7 repelling beads joined by 9 springs

Classical beads a to g move in three dimensions. Each of the springs ab, ae, bc, bd, be, bg, cd, cf, de has the energy r²/2, and each of the 21 pairs of beads adds 1/r, r being their distance. Springs can cross. Enclose the lowest energy E₀.

Bounds are rounded outwards (lower ones down, upper ones up), the best c down, and energies in other dimensions up. Gaps come from the printed bounds.

For any w > 0, 1/r ≥ m(w) − wr²/2 with m = (3/2)w^(1/3), and equality at w = 1/r³. Giving each pair a weight w leaves Σ m(w) plus a quadratic form in the positions, with the matrix Ω = L − L(w), where L is the springs' graph Laplacian and L(w) that of the weights. So Ω ⪰ 0 proves E₀ ≥ Σ m(w).

Equal weights. The degrees are 2, 5, 3, 3, 3, 1, 1, and det(λ − L) = λ(λ⁶ − 18λ⁵ + 124λ⁴ − 412λ³ + 683λ² − 526λ + 147). Its lowest nonzero root, 0.6674, must cover the eigenvalue 7w of L(w), so w = 0.09534 (rounded down) and E₀ ≥ 14.39.

Paths. There are 9, 9, 3 pairs at graph distances D = 1, 2, 3. Try w = c/D³. By Cauchy–Schwarz a pair's r² is at most D times the sum of r² along a shortest path, so it loads each spring there by c/D², shared equally among such paths. The loads, divided by c, are
bc: 1 + (7/2)/4 + (5/2)/9 = 2.1528
bg: 1 + 4/4 + 1/9 = 2.1111
cf: 1 + 2/4 + 3/9 = 1.8333
ab: 1 + (5/2)/4 + 1/9 = 1.7361
be cd: 1 + (3/2)/4 + (1/2)/9 = 1.4306
bd: 1 + (3/2)/4 = 1.375
de: 1 + 1/4 + (1/2)/9 = 1.3056
ae: 1 + (1/2)/4 = 1.125
Loads up to 1 keep Ω ⪰ 0, so c ≈ 0.4645. The unrounded c gives m ≈ 1.1617, 0.5808, 0.3872 and E₀ ≥ 16.84. Testing Ω directly allows c = 0.5716, for 18.05.

Free weights. E is convex in the Gram matrix of the beads, so its minimum in 6 dimensions is easy to find, and its unrounded distances give the best w, here rounded down.
pairs | D | r | w | m
ab | 1 | 1.261 | 0.498 | 1.18896
ae | 1 | 1.004 | 0.988 | 1.49398
bc | 1 | 1.415 | 0.353 | 1.06011
bd | 1 | 1.081 | 0.792 | 1.38782
be | 1 | 1.115 | 0.722 | 1.34567
bg | 1 | 1.336 | 0.419 | 1.12244
cd | 1 | 1.088 | 0.776 | 1.37841
cf | 1 | 1.236 | 0.529 | 1.21314
de | 1 | 1.072 | 0.811 | 1.39883
ac | 2 | 2.612 | 0.0561 | 0.57422
ad | 2 | 1.893 | 0.147 | 0.79164
ag | 2 | 1.921 | 0.141 | 0.78072
bf | 2 | 2.630 | 0.0549 | 0.57010
ce | 2 | 2.051 | 0.115 | 0.72944
cg | 2 | 2.239 | 0.0891 | 0.66996
df | 2 | 2.220 | 0.0914 | 0.67568
dg | 2 | 2.365 | 0.0755 | 0.63398
eg | 2 | 2.323 | 0.0797 | 0.64552
af | 3 | 3.842 | 0.0176 | 0.39018
ef | 3 | 3.254 | 0.029 | 0.46085
fg | 3 | 3.194 | 0.0306 | 0.46917
Ω has the diagonal 0.152, 2.161, 1.082, 0.307, 0.255, 0.248, 0.165, and exact elimination finds only the positive pivots 0.152, 0.506, 0.640, 0.01, 0.0009, 0.0003. So E₀ ≥ 18.9808. Weights of 14 digits (<0.01 s) give 18.986789, and with the best of 150 descents in 3D,
18.986789 ≤ E₀ ≤ 18.986790.

Relative to the upper bound, the gap is 24% with equal weights, 11% with paths, 4.9% with the best c and under 0.0001% with free weights. The relaxed optimum spans 3 dimensions (numerically), with Σx² = 9.93, 3.49, 0.0584 along its principal axes. The best energies found in 1D (21.4338) and in 2D (18.9870) obey the same bound.